Weighted clusters for a compass–Heisenberg-type model on the face-centred cubic lattice, J = −0.2

Spins 1/2 with Pauli matrices σ = (X, Y, Z) sit on the infinite face-centred cubic lattice. Its 3D cell has one site (A), and A(1,0,0) is A shifted by (1,0,0) cells. Each cell's six bonds are equivalent, with K = 1: x-bonds A–A(1,0,0), A–A(0,1,1); y-bonds A–A(0,1,0), A–A(1,0,1); z-bonds A–A(0,0,1), A–A(1,−1,0).
H = Σ K σᵞᵢσᵞⱼ + J Σ σᵢ·σⱼ counts each bond once, with J = −0.2. Here γ is the bond's own axis. Bound the ground-state energy per site, e.

Bounds are rounded outwards (lower ones down, upper ones up). Unless stated otherwise, gaps and percentages come from the printed numbers.

Let k be the mean of ⟨σᵞσᵞ⟩ over the bonds and c that of ⟨σ·σ⟩ over the bonds. Then e = 6k − 1.2 c. A symmetry that permutes the bonds' axes permutes X, Y and Z with them, by a rotation that includes time reversal if the permutation is odd. One bond is diagonal in Bell states, with levels −0.4, −1.2, 0.8, 0.8. Term by term, e ≥ −6 × 1.2 = −7.2000.

Any state bounds e from above. These repeat a unit along the given cell vectors, perhaps with commuting or disjoint gates on top, so that interval arithmetic can evaluate them on the infinite lattice.
optimized unit | repeated by | e ≤
two unentangled spins | (1,0,0) (1,−1,1) (0,1,1) | −1.6 + 10⁻⁶
two spins with 12 commuting gates exp(−iθSᶻSᶻ), one a bond, in local axes | (1,0,0) (1,−1,1) (0,1,1) | −1.8194
one 16-site cluster | (3,−1,1) (1,1,3) (0,2,0) | −1.7153
one 16-site cluster joined by four 4-site gates | (3,0,1) (1,−2,1) (0,2,2) | −1.7741

For Anderson's cluster bound, spread one cell's total couplings, 6 for k and −1.2 for c, over the matching terms in a cluster, to make an operator W. Averaged over its symmetry copies, ⟨W⟩ = e in the ground state, so e ≥ λ for its lowest eigenvalue λ. The weights can be tuned, and other terms added with weights that cancel over equivalent places, since neither changes that average. These are six of 49 clusters tried with tuned weights, each the best trade-off of bound and simplicity in its size range, except II, picked as a weaker contrast:
I, a triangle with two of its 22 neighbours: A, A(1,0,0), A(0,0,−1), A(0,1,0), A(0,−1,−1)
II, a square with two of its 26 neighbours: A, A(1,0,0), A(1,1,1), A(0,1,1), A(0,1,0), A(1,0,1)
III, a tetrahedron with three of its 24 neighbours: A, A(1,0,0), A(0,1,0), A(0,0,−1), A(−1,1,0), A(−1,0,−1), A(−1,1,−1)
IV, a triangle with six of its 22 neighbours: A, A(1,0,0), A(0,0,−1), A(1,−1,0), A(0,−1,−1), A(1,−1,−1), A(1,0,1), A(1,0,−1), A(−1,0,−1)
V, a triangle with eight of its 22 neighbours: A, A(1,0,0), A(0,0,−1), A(0,1,0), A(0,−1,−1), A(1,−1,0), A(1,−1,−1), A(1,0,1), A(1,0,−1), A(1,1,0), A(1,1,1)
VI, A with its twelve neighbours: A, A(1,0,0), A(−1,0,0), A(0,1,0), A(0,−1,0), A(0,0,1), A(0,0,−1), A(1,−1,0), A(−1,1,0), A(1,0,1), A(−1,0,−1), A(0,1,1), A(0,−1,−1)

The table has certified lower bounds on e, with the number of free weights in brackets. The gap is from a row's best bound to the best trial state's energy, relative to that energy's magnitude, 1.8194.
cluster | sites | bonds | equal weights | tuned weights | added pair terms | added four-site terms | gap | seconds
I | 5 | 8 | −2.8747 | −2.6349 (8) | −2.5773 (15) | −2.5031 (28) | 38% | <0.1
II | 6 | 12 | −2.9394 | none free | none free | none free | 62% | 0.1
III | 7 | 15 | −2.5436 | −2.4421 (6) | −2.4298 (10) | −2.3497 (53) | 29% | 0.7
IV | 9 | 21 | −2.3389 | −2.2862 (8) | −2.2799 (17) | not run | 25% | 0.8
V | 11 | 28 | −2.4442 | −2.2032 (30) | −2.1674 (90) | not run | 19% | 16
VI | 13 | 36 | −2.2697 | −2.1311 (2) | −2.1041 (4) | not run | 16% | 5
On VI, tuned weights close 31% of the gap from −2.2697 and added pair terms 6.0%. The 5 sites of I beat the 6 of II by 0.4363.

Number the sites of IV from 1 to 9. Each row's terms share its weight evenly.
for | terms | equal weight | mean in a ground state of that W | tuned weight
k | 1–2, 1–3, 2–3 | 6/7 | −0.407 | 1.47
k | 1–4, 1–5, 2–4, 2–6, 3–5, 3–6 | 12/7 | −0.399 | 2.02
k | 1–7, 1–9, 2–7, 2–8, 3–8, 3–9 | 12/7 | −0.475 | 1.44
k | 4–5, 4–6, 5–6 | 6/7 | −0.449 | 0.53
k | 4–7, 5–9, 6–8 | 6/7 | −0.504 | 0.54
c | 1–2, 1–3, 2–3 | −6/35 | −0.214 | −0.3
c | 1–4, 1–5, 2–4, 2–6, 3–5, 3–6 | −12/35 | −0.354 | −0.46
c | 1–7, 1–9, 2–7, 2–8, 3–8, 3–9 | −12/35 | −0.357 | −0.21
c | 4–5, 4–6, 5–6 | −6/35 | −0.232 | −0.12
c | 4–7, 5–9, 6–8 | −6/35 | −0.021 | −0.11
Equal weights let k be −0.504 on 4–7 but −0.399 on the equivalent 1–4. Tuning gives these two terms the weights 0.18 and 0.34, and both means become −0.444 in a mixture of the tuned W's lowest states. With these rounded weights, interval Cholesky factorization proves W ≥ −2.2872, so e ≥ −2.2872. The table's −2.2862 comes from a separate certificate, with the weights tuned to seven decimals.

That optimum still tells apart operators that the lattice makes equivalent. Added terms equalize the sets (a), (b) and (c) in turn.
set | added terms | mean just before its turn | weight
(a) | X₁X₃, X₂X₃, Y₁Y₂, Y₁Y₃, Z₁Z₂, Z₂Z₃ | 0.064 | 0.03
(a) | X₁X₄, X₂X₄, Y₃Y₆, Y₂Y₆, Z₁Z₅, Z₃Z₅ | 0.060 | −0.76
(a) | X₃X₆, X₃X₅, Y₁Y₄, Y₁Y₅, Z₂Z₄, Z₂Z₆ | 0.068 | 0.82
(a) | X₁X₇, X₂X₇, Y₃Y₈, Y₂Y₈, Z₁Z₉, Z₃Z₉ | 0.061 | −0.5
(a) | X₂X₈, X₁X₉, Y₂Y₇, Y₃Y₉, Z₁Z₇, Z₃Z₈ | 0.066 | 0.4
(a) | X₄X₅, X₄X₆, Y₅Y₆, Y₄Y₆, Z₄Z₅, Z₅Z₆ | 0.064 | −0.03
(a) | X₆X₈, X₅X₉, Y₄Y₇, Y₅Y₉, Z₄Z₇, Z₆Z₈ | 0.064 | 0.04
(b) | X₁X₈, X₂X₉, Y₃Y₇, Y₂Y₉, Z₁Z₈, Z₃Z₇ | −0.029 | 0.01
(b) | X₅X₇, X₆X₇, Y₄Y₈, Y₅Y₈, Z₄Z₉, Z₆Z₉ | −0.030 | −0.13
(b) | X₅X₈, X₆X₉, Y₅Y₇, Y₄Y₉, Z₄Z₈, Z₆Z₇ | −0.003 | 0.12
(c) | X₃X₇, Y₁Y₈, Z₂Z₉ | −0.071 | 0.06
(c) | X₄X₈, X₄X₉, Y₆Y₇, Y₆Y₉, Z₅Z₇, Z₅Z₈ | −0.101 | −0.06
The ten earlier weights are now 1.46, 1.93, 1.48, 0.56, 0.57, −0.24, −0.5, −0.29, −0.16, −0.01. With this rounding, W ≥ −2.2800, so e ≥ −2.2800, a gain of 0.0072. With unrounded weights, the three steps bring 52%, 33% and 15% of the gain. The table's −2.2799 comes from a separate certificate, with the weights tuned to seven decimals.

The best lower bound is the table's entry for VI with added pair terms, whose certificate isn't printed. So −2.1041 ≤ e ≤ −1.8194, which is 0.2194 to 0.5041 below the unentangled state's −1.6. Diagonalizing 15 sites with periods (2,1,2) (2,−2,−1) (1,1,−1) gives an uncertified −1.3649, which the upper bound rules out for the infinite lattice.
uncertified mean | optimum of cluster VI | best trial state | difference × coefficient in e
k | −0.4194 | −0.3679 | 0.3090
c | −0.3438 | −0.3231 | −0.0248
The last column adds up to 0.2842, which differs from cluster VI's gap of 0.2847 owing to rounding.

Retuning cluster V, without added terms, at other values of J gives these bounds, beside its uncertified means:
J | e ≥ | k | c
−0.8 | −3.1448 | 0.17 | 0.87
−0.6 | −2.2068 | 0.02 | 0.64
−0.4 | −1.9205 | −0.37 | −0.12
0 | −2.6736 | −0.45 | −0.45
0.2 | −3.2516 | −0.44 | −0.51
0.6 | −4.5611 | −0.42 | −0.57
Used as a trial state at another J, the original ground state has energy e + (6c)(J + 0.2), which can't be below that row's bound. Since e ≤ −1.8194, J = 0.6 gives c ≥ (−4.5611 + 1.8194)/4.8 ≥ −0.572 and J = −0.4 gives c ≤ (−1.9205 + 1.8194)/(−1.2) ≤ 0.085.